What an optimal T2′ certificate looks like

Example 1: the chloromethyl radical with its C–H3 and C–H4 bonds stretched to 1.80 Å, in 6-31G

The chloromethyl radical (CH₂Cl, SMILES [CH2]Cl), with its C–H3 and C–H4 bonds stretched from 1.07 to 1.80 Å. Its nuclei are fixed at these points, in Å:
C 0 0 −1.071
Cl 0 0 0.605
H3 0 1.583 −1.928
H4 0 −1.583 −1.928
We keep 13 electrons in 20 localized ROHF/6-31G orbitals of the doublet, and freeze 12 core electrons. Filled in Hartree–Fock: 1 = σ(C–Cl), 2 = σ(H3–C–H4), 3 = σ′(H3–C–H4), 4 = s(Cl), 5 = px(Cl), 6 = py(Cl). Half filled: 7 = px(C). Empty: 8 = σ*(C–Cl), 9 = σ*(C–H3), 10 = σ*(C–H4). Outer (empty, and beyond the valence shells): 11–14 = s, px, py, pz on C; 15–18 = s, px, py, pz on Cl; 19 = s on H3; 20 = s on H4.

H is the Hamiltonian in these orbitals, defined by its integrals rounded to doubles, and E₀ is its lowest doublet energy, in this finite basis and not the continuum. Energies are in millihartree, measured from the Hartree–Fock energy, rounded to −498.15392 hartree. Hartree–Fock means the solution that our iterations reach, which need not be the lowest. Bounds are proved, rounding errors included, and other numbers are only computed. The bounds are rounded outwards, and the windows between them come from the printed numbers. A solve can stop short of its optimum, usually by under 0.1 millihartree, so two solves of the same program can differ slightly.

A lower bound L comes from a semidefinite program that writes H − L as a sum of squares, plus terms that vanish at this electron number and spin. The P, Q and G conditions supply the squares O†O in which O is a sum of terms a_p a_q (P), of terms a†_p a†_q (Q), or of terms a†_p a_q and a constant (G). The T2′ condition supplies (C + u)†(C + u) + (C + v)(C + v)†, whose three-body parts cancel. Here C is a sum of cubic terms a†_p a_q a_r, and u and v are sums of single annihilators. We take the state with S_z = S, and use the terms of T2′ that change S_z by ½. The dual program minimizes the energy over one- and two-electron density matrices that give the vanishing terms a zero mean and no allowed square a negative one. No real state need have these relaxed density matrices. A square's mean is a quadratic form in its coefficients, so each condition says that this form's matrix has no negative eigenvalue. To write it, we normal-order the terms with respect to Hartree–Fock, and count distinct products of spin-orbital operators as orthonormal.

An upper bound comes from a trial state, for which we try two or more choices of orbitals and starting point, suggested by a rough solve with T2′, and keep the most promising. Apart from the bound, we compute the state's second-order perturbation correction, from a random sample of its terms if there are too many to sum. After the rough solve, each solve starts near the trial state's density matrices or from an earlier solution, so a relaxed value that hardly affects the lower bound can stay too close to the trial state's.

A selected-CI trial state of about 1 million determinants in natural orbitals gives E₀ ≤ −203.0, and second-order perturbation theory would lower its energy by 0.21. P, Q and G give E₀ ≥ −257.0, so the window between the bounds is 54.0 wide. Adding T2′ gives E₀ ≥ −205.6, a window of 2.6.

Where the energy is. The pair energy of two occupied orbitals is the mean of the terms of H that move an electron from each into the empty orbitals.
pair (a selection) | in the trial state | relaxed, with P, Q and G | relaxed, with T2′ too
1,1: σ(C–Cl), σ(C–Cl) | −12.1 | −15.8 | −12.2
1,2: σ(C–Cl), σ(H3–C–H4) | −7.6 | −10.1 | −7.6
1,3: σ(C–Cl), σ′(H3–C–H4) | −8.8 | −10.7 | −8.8
1,6: σ(C–Cl), py(Cl) | −7.3 | −9.9 | −7.5
2,2: σ(H3–C–H4), σ(H3–C–H4) | −15.9 | −19.0 | −16.0
2,3: σ(H3–C–H4), σ′(H3–C–H4) | −29.4 | −31.7 | −29.3
3,3: σ′(H3–C–H4), σ′(H3–C–H4) | −31.6 | −34.6 | −31.6
4,4: s(Cl), s(Cl) | −4.1 | −6.7 | −4.2
4,6: s(Cl), py(Cl) | −4.9 | −7.4 | −5.0

Where the slack is. The certificate isn't unique, since a conserved quantity such as N̂ times an annihilator can be moved between C and u and v. We move all of those out of C, which makes its coefficients traceless. A block's weight is the sum of its squared coefficients, its rank counts its orthogonal squares that weigh over 1 millihartree, and its slack is the mean of its squares in the trial state. The slacks add up to the window, apart from rounding. With T2′, the ranks can depend on how many squares our solver starts with, and need not be what the optimum requires. With P, Q and G alone:
block | rank | weight | slack
same-spin P | 135 | 9500 | 2.46
opposite-spin P | 161 | 13000 | 5.89
same-spin Q | 16 | 480 | 1.55
opposite-spin Q | 30 | 2200 | 6.37
spin-conserving G | 155 | 19000 | 30.10
spin-flip G | 114 | 5300 | 7.53
With T2′:
block | rank | weight | slack
same-spin P | 53 | 1300 | 0.01
opposite-spin P | 73 | 4100 | 0.06
same-spin Q | 1 | 22 | 0.00
opposite-spin Q | 8 | 740 | 0.07
spin-conserving G | 27 | 1300 | 0.22
spin-flip G | 20 | 210 | 0.00
T2′ | 41 | 22000 | 2.15

Dressed annihilators. The Hartree–Fock state is annihilated by a_s if s is empty and by a†_s if s is filled. So call a_s the leading term of s, in u if s is empty and in v if it is filled. Let Z be the Gram matrix of the T2′ squares' coefficients, and let W be its block on the leading terms. Column s of Z W⁻¹ defines a square τ_s with the coefficient 1 on the leading term of s and 0 on the other leading terms. Here W is nearly singular, so in forming the τ_s we don't count the leading terms of 7↑ and 10↑. With no repulsion, W could be f − μ on the empty orbitals and μ − f on the filled ones, for the Fock matrix f and a Fermi level μ. The table compares them, for the valence orbitals and one outer orbital of each type. It then gives, in thousandths, the trial state's mean of the leading term's square alone (n_s or 1 − n_s, for one spin), its mean of τ_s, and the mean of τ_s at the relaxed density matrices of P, Q and G, where a negative value is a violation. We start the solver with each W_ss near |f_ss − μ|. We stop it once the bound has settled, so a W_ss that hardly affects the bound can still be well off its optimal value.
orbital (a selection) | f_ss | W_ss | leading term alone | τ_s | τ_s, relaxed
1↑ σ(C–Cl) | −829 | 447 | 23.0 | 0.34 | −12.0
1↓ σ(C–Cl) | −810 | 404 | 25.2 | 0.60 | −15.0
2↑ σ(H3–C–H4) | −738 | 332 | 41.8 | 0.53 | −10.2
2↓ σ(H3–C–H4) | −657 | 245 | 75.7 | 1.45 | −29.6
3↑ σ′(H3–C–H4) | −431 | 131 | 96.5 | 0.79 | −28.1
3↓ σ′(H3–C–H4) | −419 | 93 | 99.0 | 1.93 | −17.2
4↑ s(Cl) | −947 | 584 | 6.7 | 0.14 | −5.9
4↓ s(Cl) | −936 | 550 | 6.9 | 0.19 | −6.9
5↑ px(Cl) | −532 | 165 | 5.7 | 0.24 | −8.1
5↓ px(Cl) | −496 | 136 | 14.2 | 0.74 | −7.9
6↑ py(Cl) | −496 | 160 | 12.1 | 0.62 | −7.8
6↓ py(Cl) | −493 | 129 | 12.1 | 0.84 | −1.7
7↑ px(C) | −403 | 13 | 38.7 | – | –
7↓ px(C) | 159 | 86 | 39.2 | 1.73 | −24.6
8↑ σ*(C–Cl) | 330 | 234 | 20.7 | 0.57 | −14.8
8↓ σ*(C–Cl) | 358 | 294 | 17.6 | 0.37 | −10.1
9↑ σ*(C–H3) | 126 | 71 | 86.2 | 2.63 | −33.3
9↓ σ*(C–H3) | 149 | 135 | 76.7 | 1.51 | −17.4
10↑ σ*(C–H4) | 126 | 71 | 86.2 | – | –
10↓ σ*(C–H4) | 149 | 135 | 76.7 | 1.50 | −17.4
11↑ outer s(C) | 1036 | 904 | 2.2 | 0.05 | −0.8
12↑ outer px(C) | 711 | 625 | 7.6 | 0.07 | −2.2
15↑ outer s(Cl) | 602 | 556 | 3.7 | 0.05 | −1.4
16↑ outer px(Cl) | 634 | 599 | 5.2 | 0.04 | −1.2
19↑ outer s(H3) | 967 | 783 | 1.0 | 0.05 | −0.3

Off the diagonal, for spin up:
orbitals (a selection) | f_st | W_st
1,4 (occupied) | −245 | 213
1,2 (occupied) | −203 | 153
5,7 (occupied) | −69 | 39
3,6 (occupied) | −67 | 56
10,20 (empty) | 186 | 117
8,14 (empty) | −133 | −84
8,18 (empty) | −133 | −95
11,15 (empty) | −112 | −108

Double excitations. If the state has the amplitude t on the excitation i↑ j↓ → a↑ b↓, then to first order τ_a needs the term −t a†_b↓ a_j↓ a_i↑ and τ_i the term t a†_j↓ a_b↓ a_a↑, in order to vanish on it. First-order perturbation theory with the diagonal of f gives t = −(ai|bj)/Δ, where Δ = f_aa + f_bb − f_ii − f_jj. The trial state's counterpart is ⟨a†_a↑ a†_b↓ a_j↓ a_i↑⟩.
i,j → a,b (a selection) | (ai|bj) | Δ | first-order t | trial state | coefficient in τ_a | in τ_i
1,1 → 8,8: σ(C–Cl), σ(C–Cl) → σ*(C–Cl), σ*(C–Cl) | 132 | 2327 | −0.057 | −0.072 | 0.073 | −0.074
1,2 → 9,9: σ(C–Cl), σ(H3–C–H4) → σ*(C–H3), σ*(C–H3) | −8 | 1761 | 0.005 | 0.023 | −0.003 | 0.027
1,3 → 10,10: σ(C–Cl), σ′(H3–C–H4) → σ*(C–H4), σ*(C–H4) | 23 | 1523 | −0.015 | −0.035 | – | −0.037
1,5 → 8,7: σ(C–Cl), px(Cl) → σ*(C–Cl), px(C) | 53 | 1814 | −0.029 | −0.039 | 0.033 | −0.042
2,2 → 9,9: σ(H3–C–H4), σ(H3–C–H4) → σ*(C–H3), σ*(C–H3) | 74 | 1670 | −0.044 | −0.075 | 0.042 | −0.070
2,3 → 9,9: σ(H3–C–H4), σ′(H3–C–H4) → σ*(C–H3), σ*(C–H3) | 63 | 1432 | −0.044 | −0.086 | 0.079 | −0.067
3,2 → 9,9: σ′(H3–C–H4), σ(H3–C–H4) → σ*(C–H3), σ*(C–H3) | 63 | 1363 | −0.046 | −0.101 | 0.096 | −0.091
3,3 → 10,9: σ′(H3–C–H4), σ′(H3–C–H4) → σ*(C–H4), σ*(C–H3) | −3 | 1125 | 0.003 | −0.034 | – | −0.066
3,3 → 10,10: σ′(H3–C–H4), σ′(H3–C–H4) → σ*(C–H4), σ*(C–H4) | 104 | 1125 | −0.092 | −0.147 | – | −0.164
3,6 → 10,10: σ′(H3–C–H4), py(Cl) → σ*(C–H4), σ*(C–H4) | −5 | 1199 | 0.004 | 0.024 | – | 0.028
5,5 → 16,16: px(Cl), px(Cl) → outer px(Cl), outer px(Cl) | 67 | 2303 | −0.029 | −0.035 | 0.035 | −0.025
5,6 → 16,17: px(Cl), py(Cl) → outer px(Cl), outer py(Cl) | 50 | 2295 | −0.022 | −0.025 | 0.025 | −0.017
6,3 → 10,10: py(Cl), σ′(H3–C–H4) → σ*(C–H4), σ*(C–H4) | −5 | 1190 | 0.004 | 0.025 | – | 0.037
6,5 → 17,16: py(Cl), px(Cl) → outer py(Cl), outer px(Cl) | 50 | 2268 | −0.022 | −0.025 | 0.026 | −0.009
6,6 → 17,17: py(Cl), py(Cl) → outer py(Cl), outer py(Cl) | 68 | 2260 | −0.030 | −0.035 | 0.036 | −0.014
7,1 → 8,7: px(C), σ(C–Cl) → σ*(C–Cl), px(C) | 21 | 1702 | −0.012 | −0.028 | 0.030 | –
7,1 → 12,8: px(C), σ(C–Cl) → outer px(C), σ*(C–Cl) | −61 | 2282 | 0.027 | 0.028 | −0.031 | –
7,2 → 8,7: px(C), σ(H3–C–H4) → σ*(C–Cl), px(C) | 22 | 1549 | −0.014 | −0.023 | 0.016 | –
7,2 → 9,7: px(C), σ(H3–C–H4) → σ*(C–H3), px(C) | 31 | 1345 | −0.023 | −0.082 | 0.004 | –
7,3 → 10,7: px(C), σ′(H3–C–H4) → σ*(C–H4), px(C) | −10 | 1107 | 0.009 | 0.066 | – | –

Other terms. These are the largest coefficients of a†_p↓ a_q↓ a_r↑ in some of the τ_s for spin up. Before each we give the integral (sr|pq), to which its product with a†_s contributes.

τ_1, led by σ(C–Cl):
p,q,r | (sr|pq) | coefficient
4,4,8: s(Cl), s(Cl), σ*(C–Cl) | −113 | 0.10
18,8,18: outer pz(Cl), σ*(C–Cl), outer pz(Cl) | −27 | 0.10
20,20,10: outer s(H4), outer s(H4), σ*(C–H4) | 46 | −0.10
10,10,10: σ*(C–H4), σ*(C–H4), σ*(C–H4) | 26 | −0.09
18,18,8: outer pz(Cl), outer pz(Cl), σ*(C–Cl) | −66 | 0.09
16,16,8: outer px(Cl), outer px(Cl), σ*(C–Cl) | −63 | 0.09
6,6,8: py(Cl), py(Cl), σ*(C–Cl) | −88 | 0.09
17,17,8: outer py(Cl), outer py(Cl), σ*(C–Cl) | −63 | 0.09

τ_2, led by σ(H3–C–H4):
p,q,r | (sr|pq) | coefficient
20,10,20: outer s(H4), σ*(C–H4), outer s(H4) | −37 | 0.16
20,20,3: outer s(H4), outer s(H4), σ′(H3–C–H4) | −106 | 0.15
19,9,19: outer s(H3), σ*(C–H3), outer s(H3) | −37 | 0.15
3,10,3: σ′(H3–C–H4), σ*(C–H4), σ′(H3–C–H4) | −45 | 0.14
3,9,3: σ′(H3–C–H4), σ*(C–H3), σ′(H3–C–H4) | −45 | 0.13
2,3,3: σ(H3–C–H4), σ′(H3–C–H4), σ′(H3–C–H4) | 97 | −0.12
11,13,3: outer s(C), outer py(C), σ′(H3–C–H4) | 66 | −0.12
19,19,3: outer s(H3), outer s(H3), σ′(H3–C–H4) | 106 | −0.12

τ_8, led by σ*(C–Cl):
p,q,r | (sr|pq) | coefficient
2,2,2: σ(H3–C–H4), σ(H3–C–H4), σ(H3–C–H4) | −22 | −0.11
4,4,1: s(Cl), s(Cl), σ(C–Cl) | −113 | −0.11
5,5,1: px(Cl), px(Cl), σ(C–Cl) | −81 | −0.10
6,6,1: py(Cl), py(Cl), σ(C–Cl) | −88 | −0.10
1,8,1: σ(C–Cl), σ*(C–Cl), σ(C–Cl) | 132 | 0.10
4,4,4: s(Cl), s(Cl), s(Cl) | 36 | 0.10
2,2,1: σ(H3–C–H4), σ(H3–C–H4), σ(C–Cl) | 106 | 0.09
14,8,14: outer pz(C), σ*(C–Cl), outer pz(C) | 56 | 0.09

τ_9, led by σ*(C–H3):
p,q,r | (sr|pq) | coefficient
19,19,3: outer s(H3), outer s(H3), σ′(H3–C–H4) | −139 | −0.31
20,20,3: outer s(H4), outer s(H4), σ′(H3–C–H4) | 55 | −0.25
2,3,9: σ(H3–C–H4), σ′(H3–C–H4), σ*(C–H3) | 92 | 0.23
2,3,10: σ(H3–C–H4), σ′(H3–C–H4), σ*(C–H4) | 0 | 0.22
19,19,10: outer s(H3), outer s(H3), σ*(C–H4) | 22 | 0.19
11,3,11: outer s(C), σ′(H3–C–H4), outer s(C) | 6 | 0.17
9,9,9: σ*(C–H3), σ*(C–H3), σ*(C–H3) | 524 | 0.17
12,7,9: outer px(C), px(C), σ*(C–H3) | −81 | −0.17

How the squares rebuild H. The term a†_s↑ a†_p↓ a_q↓ a_r↑ has the coefficient (sr|pq) in H. The T2′ squares supply it through products of a cubic term with a single operator from u or v, which can carry any of the four indices, and through products of two cubic terms. Up to rounding, the parts in each row add up to the integral.
integral (a selection) | value | single s | single r | single p | single q | two cubic terms | P | Q and G
(1,8|1,8) | 132 | 29 | 19 | 27 | 22 | 12 | 2 | 21
(2,3|2,3) | 97 | 29 | 5 | 23 | 3 | 19 | 2 | 17
(2,3|11,13) | 66 | 33 | 6 | 4 | 0 | 20 | 4 | 1
(2,7|2,7) | 81 | 31 | 1 | 27 | 10 | 6 | 1 | 4
(3,9|3,9) | 104 | 21 | 11 | 16 | 22 | 17 | 10 | 8
(4,6|4,6) | 102 | 12 | 4 | 11 | 3 | 1 | 0 | 70
(7,12|7,12) | 105 | 1 | 40 | 0 | 46 | 7 | 2 | 10
(10,20|10,20) | 103 | 0 | 36 | 1 | 31 | 6 | 28 | 0
(11,12|11,12) | 72 | 5 | 3 | 8 | 3 | 18 | 35 | 0

Example 2: MnCN⁺ with its Mn–C bond stretched to 5.15 Å (sextet), in 6-31G

The definitions and methods carry over from above, with every symbol now referring to this example.

MnCN⁺, with its Mn–C bond stretched from 1.99 to 5.15 Å. Its nuclei are fixed at these points, in Å:
Mn 0 0 −1.977
C 0 0 3.173
N 0 0 4.343
We keep 15 electrons in 34 localized ROHF/6-31G orbitals of the sextet, and freeze 22 core electrons. Filled in Hartree–Fock: 1 = dx²−y²(Mn), 2 = sp(C), 3 = σ(C–N), 4 = π(C–N), 5 = sp(N). Half filled: 6 = dz²(Mn), 7 = dyz(Mn), 8 = dxz(Mn), 9 = s(Mn), 10 = π′(C–N). Empty: 11 = dxy(Mn), 12 = π*(C–N), 13 = π*′(C–N), 14 = σ*(C–N). Outer (empty, and beyond the valence shells): 15–26 = s, px, py, pz, px′, py′, pz′, dxy, dyz, dz², dxz, dx²−y² on Mn; 27–30 = s, px, py, pz on C; 31–34 = s, px, py, pz on N.

H is the Hamiltonian in these orbitals, defined by its integrals rounded to doubles, and E₀ is its lowest sextet energy, in this finite basis and not the continuum. Energies are in millihartree, measured from the Hartree–Fock energy, rounded to −1241.45461 hartree.

A selected-CI trial state of about 1 million determinants in natural orbitals gives E₀ ≤ −436.3, and second-order perturbation theory would lower its energy by 1.8. P, Q and G give E₀ ≥ −507.0, so the window between the bounds is 70.7 wide. Adding T2′ gives E₀ ≥ −443.1, a window of 6.8.

Where the energy is.
pair (a selection) | in the trial state | relaxed, with P, Q and G | relaxed, with T2′ too
2,2: sp(C), sp(C) | −5.2 | −13.9 | −5.8
2,4: sp(C), π(C–N) | −4.5 | −5.7 | −4.8
2,10: sp(C), π′(C–N) | −4.0 | −5.1 | −4.4
3,3: σ(C–N), σ(C–N) | −7.3 | −12.6 | −7.7
3,4: σ(C–N), π(C–N) | −15.8 | −21.6 | −16.3
3,10: σ(C–N), π′(C–N) | −15.2 | −21.0 | −15.8
4,4: π(C–N), π(C–N) | −22.8 | −25.4 | −23.1
4,5: π(C–N), sp(N) | −10.3 | −12.0 | −10.8
4,10: π(C–N), π′(C–N) | −31.2 | −38.3 | −32.2
5,5: sp(N), sp(N) | −9.2 | −15.1 | −9.5
5,10: sp(N), π′(C–N) | −10.3 | −12.1 | −10.8
10,10: π′(C–N), π′(C–N) | −19.8 | −22.7 | −20.3

Where the slack is. With P, Q and G alone:
block | rank | weight | slack
same-spin P | 529 | 43000 | 6.18
opposite-spin P | 573 | 47000 | 10.84
same-spin Q | 8 | 48 | 0.14
opposite-spin Q | 28 | 1500 | 7.47
spin-conserving G | 209 | 34000 | 37.35
spin-flip G | 178 | 8700 | 8.66
With T2′:
block | rank | weight | slack
same-spin P | 267 | 8900 | 0.02
opposite-spin P | 260 | 15000 | 0.07
same-spin Q | 1 | 1.7 | 0.00
opposite-spin Q | 9 | 730 | 0.62
spin-conserving G | 46 | 2500 | 0.66
spin-flip G | 51 | 340 | 0.01
T2′ | 84 | 47000 | 5.34

Dressed annihilators. Here W is nearly singular, so in forming the τ_s we don't count the leading terms of 2↑, 2↓, 6↓, 7↓, 8↓, 9↓ and 11↓.
orbital (a selection) | f_ss | W_ss | leading term alone | τ_s | τ_s, relaxed
1↑ dx²−y²(Mn) | −865 | 118 | 26.9 | 0.14 | −5.1
1↓ dx²−y²(Mn) | −751 | 68 | 976.4 | 0.21 | 1.5
2↑ sp(C) | −675 | 42 | 603.6 | – | –
2↓ sp(C) | −651 | 34 | 122.8 | – | –
3↑ σ(C–N) | −1407 | 564 | 67.8 | 0.59 | −9.1
3↓ σ(C–N) | −1329 | 549 | 19.3 | 0.57 | −9.3
4↑ π(C–N) | −656 | 29 | 48.1 | 2.87 | 12.0
4↓ π(C–N) | −634 | 33 | 54.9 | 4.23 | 9.0
5↑ sp(N) | −810 | 96 | 199.5 | 4.48 | −13.8
5↓ sp(N) | −751 | 75 | 44.4 | 6.22 | −43.3
6↑ dz²(Mn) | −892 | 131 | 26.8 | 0.16 | −5.2
6↓ dz²(Mn) | 48 | 11 | 23.6 | – | –
7↑ dyz(Mn) | −895 | 135 | 26.8 | 0.16 | −5.1
7↓ dyz(Mn) | 52 | 12 | 23.6 | – | –
8↑ dxz(Mn) | −895 | 135 | 26.8 | 0.16 | −5.1
8↓ dxz(Mn) | 52 | 12 | 23.6 | – | –
9↑ s(Mn) | −527 | 35 | 25.7 | 0.34 | 19.8
9↓ s(Mn) | −201 | 1 | 24.5 | – | –
10↑ π′(C–N) | −709 | 38 | 56.1 | 2.33 | 7.8
10↓ π′(C–N) | −150 | 17 | 931.9 | 3.40 | 38.9
11↑ dxy(Mn) | −98 | 42 | 972.2 | 0.68 | −7.3
11↓ dxy(Mn) | 15 | 8 | 23.6 | – | –
12↑ π*(C–N) | 112 | 270 | 42.0 | 0.94 | −23.2
12↓ π*(C–N) | 127 | 285 | 59.3 | 1.07 | −30.7
13↑ π*′(C–N) | 74 | 241 | 50.1 | 1.10 | −26.0
13↓ π*′(C–N) | 221 | 269 | 72.7 | 1.09 | −30.5
14↑ σ*(C–N) | 843 | 917 | 7.5 | 0.21 | −6.0
14↓ σ*(C–N) | 874 | 940 | 11.0 | 0.25 | −7.1
15↑ outer s(Mn) | −17 | 190 | 0.2 | 0.04 | 0.4
16↑ outer px(Mn) | −92 | 107 | 0.2 | 0.07 | −0.7
22↑ outer dxy(Mn) | 1424 | 1328 | 4.0 | 0.04 | −0.4
27↑ outer s(C) | 691 | 741 | 2.6 | 0.12 | −1.0
28↑ outer px(C) | 608 | 706 | 1.8 | 0.11 | −0.8
31↑ outer s(N) | 1259 | 1273 | 3.2 | 0.11 | −0.8
32↑ outer px(N) | 805 | 865 | 2.7 | 0.12 | −1.0

Off the diagonal, for spin up:
orbitals (a selection) | f_st | W_st
3,5 (occupied) | −189 | 147
2,3 (occupied) | −123 | 90
2,5 (occupied) | 33 | −1
14,30 (empty) | −291 | −250
14,34 (empty) | −187 | −163
14,27 (empty) | −150 | −135
11,22 (empty) | −146 | −55

Double excitations.
i,j → a,b (a selection) | (ai|bj) | Δ | first-order t | trial state | coefficient in τ_a | in τ_i
2,2 → 13,13: sp(C), sp(C) → π*′(C–N), π*′(C–N) | 71 | 1621 | −0.044 | −0.023 | 0.080 | –
2,5 → 12,12: sp(C), sp(N) → π*(C–N), π*(C–N) | −13 | 1665 | 0.008 | 0.020 | −0.016 | –
2,5 → 13,13: sp(C), sp(N) → π*′(C–N), π*′(C–N) | −13 | 1721 | 0.008 | 0.020 | −0.016 | –
3,3 → 14,14: σ(C–N), σ(C–N) → σ*(C–N), σ*(C–N) | 151 | 4453 | −0.034 | −0.033 | 0.035 | −0.029
3,4 → 12,14: σ(C–N), π(C–N) → π*(C–N), σ*(C–N) | 28 | 3027 | −0.009 | −0.018 | 0.018 | −0.014
4,3 → 12,14: π(C–N), σ(C–N) → π*(C–N), σ*(C–N) | 117 | 2971 | −0.039 | −0.037 | 0.038 | −0.036
4,4 → 12,12: π(C–N), π(C–N) → π*(C–N), π*(C–N) | 156 | 1529 | −0.102 | −0.123 | 0.116 | −0.129
4,4 → 33,33: π(C–N), π(C–N) → outer py(N), outer py(N) | 68 | 2983 | −0.023 | −0.018 | 0.028 | −0.005
5,2 → 12,12: sp(N), sp(C) → π*(C–N), π*(C–N) | −13 | 1700 | 0.008 | 0.031 | −0.021 | 0.043
5,2 → 13,13: sp(N), sp(C) → π*′(C–N), π*′(C–N) | −13 | 1756 | 0.007 | 0.030 | −0.023 | 0.042
5,5 → 12,12: sp(N), sp(N) → π*(C–N), π*(C–N) | 48 | 1800 | −0.027 | −0.032 | 0.033 | −0.048
5,5 → 13,13: sp(N), sp(N) → π*′(C–N), π*′(C–N) | 42 | 1856 | −0.023 | −0.032 | 0.031 | −0.046
5,5 → 31,31: sp(N), sp(N) → outer s(N), outer s(N) | 88 | 4104 | −0.021 | −0.021 | 0.027 | 0.005
5,5 → 34,34: sp(N), sp(N) → outer pz(N), outer pz(N) | 66 | 3165 | −0.021 | −0.019 | 0.031 | 0.007
10,4 → 12,13: π′(C–N), π(C–N) → π*(C–N), π*′(C–N) | 15 | 1676 | −0.009 | −0.036 | 0.023 | −0.024
10,4 → 13,12: π′(C–N), π(C–N) → π*′(C–N), π*(C–N) | 122 | 1544 | −0.079 | −0.068 | 0.087 | −0.069

Other terms.

τ_8, led by dxz(Mn):
p,q,r | (sr|pq) | coefficient
25,8,25: outer dxz(Mn), dxz(Mn), outer dxz(Mn) | 150 | −0.43
8,8,8: dxz(Mn), dxz(Mn), dxz(Mn) | 880 | −0.39
25,25,8: outer dxz(Mn), outer dxz(Mn), dxz(Mn) | 697 | −0.36
6,6,8: dz²(Mn), dz²(Mn), dxz(Mn) | 832 | −0.31
24,6,25: outer dz²(Mn), dz²(Mn), outer dxz(Mn) | 128 | −0.26
11,11,8: dxy(Mn), dxy(Mn), dxz(Mn) | 797 | −0.25
7,7,8: dyz(Mn), dyz(Mn), dxz(Mn) | 811 | −0.24
1,1,8: dx²−y²(Mn), dx²−y²(Mn), dxz(Mn) | 806 | −0.24

τ_9, led by s(Mn):
p,q,r | (sr|pq) | coefficient
16,16,9: outer px(Mn), outer px(Mn), s(Mn) | 290 | −0.68
17,17,9: outer py(Mn), outer py(Mn), s(Mn) | 290 | −0.67
15,9,15: outer s(Mn), s(Mn), outer s(Mn) | 18 | −0.59
18,18,9: outer pz(Mn), outer pz(Mn), s(Mn) | 290 | −0.57
19,9,16: outer px′(Mn), s(Mn), outer px(Mn) | −16 | −0.37
20,9,17: outer py′(Mn), s(Mn), outer py(Mn) | −16 | −0.36
16,9,16: outer px(Mn), s(Mn), outer px(Mn) | 65 | −0.35
17,9,17: outer py(Mn), s(Mn), outer py(Mn) | 65 | −0.35

How the squares rebuild H.
integral (a selection) | value | single s | single r | single p | single q | two cubic terms | P | Q and G
(1,26|1,26) | 152 | 3 | 57 | 1 | 59 | 13 | 9 | 11
(1,26|8,25) | 122 | 4 | 43 | 0 | 45 | 15 | 3 | 11
(4,12|4,12) | 156 | 4 | 35 | 6 | 35 | 37 | 2 | 38
(6,24|6,24) | 150 | 3 | 55 | 0 | 60 | 13 | 8 | 11
(6,24|11,22) | 119 | 5 | 43 | 0 | 42 | 15 | 3 | 12
(8,25|8,25) | 150 | 3 | 55 | 0 | 60 | 13 | 8 | 11
(8,25|11,22) | 123 | 5 | 44 | 0 | 44 | 15 | 3 | 12
(11,22|11,22) | 155 | 4 | 57 | 0 | 59 | 14 | 10 | 12